Temple and Lehmann bounds for the Cornell potential for strangeonium in the p wave

In the continuum in three dimensions, H = −2∇² + V(r), in GeV and GeV⁻¹, for two quarks of mass 0.5, with V(r) = −0.4/r + 0.15r. Bound the lowest level E with ℓ = 1, using N-term polynomials in r times r² e^(−0.5r) or in r² times r² e^(−0.04r²) as reduced radial functions. Errors are relative to the kinetic energy.

Bounds are rounded outwards (lower ones down, upper ones up), and Temple's parameter ρ is rounded down. Errors and the gap come from the printed numbers.

Temple's bound, E ≥ ⟨H⟩ − σ²/(ρ − ⟨H⟩) with σ² = ⟨H²⟩ − ⟨H⟩², follows from (H − E)(H − ρ) ≥ 0. It needs a ρ above ⟨H⟩ and no higher than the rest of this sector's spectrum. Interval arithmetic shows V + 4/r² ≥ 2.6962 + 0.0214066458/sinh²(0.087r) − 2.39952438 sech²(0.087r). That Pöschl–Teller potential, a constant plus 2[α²s(s − 1)/sinh²(αr) − α²b(b + 1) sech²(αr)] with α = 0.087, s = 1.79 and b = 12.1, adds 2[−α²(b − s − 2n)²] to that constant for n nodes. It therefore has its second level at 2.6962 + 2[−(0.087·8.31)²] ≈ 1.6508, so take ρ = 1.65. For reference, node counting gives 1.1073377 < E < 1.1073378, with a kinetic energy near 0.429. The tables give the N-term Ritz upper bound, that state's variance and Temple bound, and Lehmann's lower bound. Brackets give errors from the middle of the node count's interval.

For u = r² e^(−0.5r), Hu/u = 3.6/r − 0.5 + 0.15r. ⟨1/r⟩ = 1/4 = 0.25 and ⟨r⟩ = 5, so ⟨H⟩ ≈ 1.15000. The square is 12.96/r² − 3.6/r + 1.33 − 0.15r + 0.0225r², so ⟨H²⟩ ≈ 1.0800 − 0.9000 + 1.3300 − 0.7500 + 0.6750 ≈ 1.4350 and σ² ≈ 0.1125. Temple subtracts 0.1125/0.5000 ≈ 0.2250.
With u normalized and ru added, the matrices of 1, H and H² are S ≈ [[1, 5], [5, 30]], H ≈ [[1.15, 5.6], [5.6, 36.5]] and G ≈ [[1.435, 6.215], [6.215, 46.4933]]. From the unrounded entries, Ritz's equation is λ² − 3.00000λ + 2.12300 ≈ 0. Lehmann's bound, the best Temple bound in the span, is the root below ρ of det(G − ρH − λ(H − ρS)), here λ² − 6.03668λ + 5.35833 ≈ 0.
N | Ritz | its σ² | its Temple bound | Lehmann
1 | 1.150 (9.9%) | 0.113 | 0.924 (43%) | 0.924 (43%)
2 | 1.144 (8.5%) | 0.0696 | 1.006 (24%) | 1.081 (6.1%)
3 | 1.11121 (0.90%) | 0.00635 | 1.0994 (1.9%) | 1.1028 (1.1%)
4 | 1.1089 (0.36%) | 0.00954 | 1.091 (3.8%) | 1.1030 (1.0%)
6 | 1.107442 (0.024%) | 0.000276 | 1.10693 (0.095%) | 1.10712 (0.051%)
8 | 1.107359 (0.0050%) | 0.000197 | 1.10699 (0.081%) | 1.10723 (0.025%)
At N = 8 (80 ms), the Ritz state's innermost 1% of probability carries 71% of σ², and its outermost 1% carries 13%. The node count's ρ = 1.667 would take Lehmann's bound to 1.107325 (0.0030%).

For u = r² e^(−0.04r²), Hu/u = −0.4/r + 0.8 + 0.15r − 0.0128r². ⟨1/r⟩ = 4√2/(15√π) ≈ 0.212769, ⟨r⟩ = 20√2/(3√π) ≈ 5.31923 and ⟨r²⟩ = 125/4 = 31.25, so ⟨H⟩ ≈ 1.1127769. The square is 0.16/r² − 0.64/r + 0.52 + 0.25024r + 0.00202r² − 0.00384r³ + 0.00016384r⁴, so ⟨H²⟩ ≈ 0.008533 − 0.136172 + 0.520000 + 1.331084 + 0.063125 − 0.765969 + 0.224000 ≈ 1.244601 and σ² ≈ 0.006329. Temple subtracts 0.006329/0.5372 ≈ 0.01178.
Adding r²u gives S ≈ [[1, 31.25], [31.25, 1367.19]], H ≈ [[1.11278, 35.293], [35.293, 1775.62]] and G ≈ [[1.2446, 40.3166], [40.3166, 2413.08]]. From the unrounded entries, Ritz's equation is λ² − 2.793430λ + 1.869503 ≈ 0. Lehmann's is λ² − 3.187705λ + 2.297461 ≈ 0.
N | Ritz | its σ² | its Temple bound | Lehmann
1 | 1.11278 (1.3%) | 0.00633 | 1.1009 (1.5%) | 1.1009 (1.5%)
2 | 1.1116 (0.99%) | 0.00578 | 1.1008 (1.5%) | 1.1009 (1.5%)
3 | 1.10819 (0.20%) | 0.00204 | 1.1044 (0.68%) | 1.1056 (0.41%)
4 | 1.10776 (0.098%) | 0.00131 | 1.1053 (0.48%) | 1.1057 (0.38%)
6 | 1.10745 (0.026%) | 0.000545 | 1.10644 (0.21%) | 1.10654 (0.19%)
8 | 1.107382 (0.010%) | 0.000301 | 1.10682 (0.12%) | 1.10686 (0.11%)
At N = 8 (0.1 s), the Ritz state's innermost 1% of probability carries 65% of σ², and its outermost 1% carries 6%.

With ρ = 1.65, the tables give at best 1.10723 ≤ E ≤ 1.107359, a gap of 0.030%.

Where the rounded working above lands on a short decimal, the bound is taken one unit further out, to allow for the digits not shown.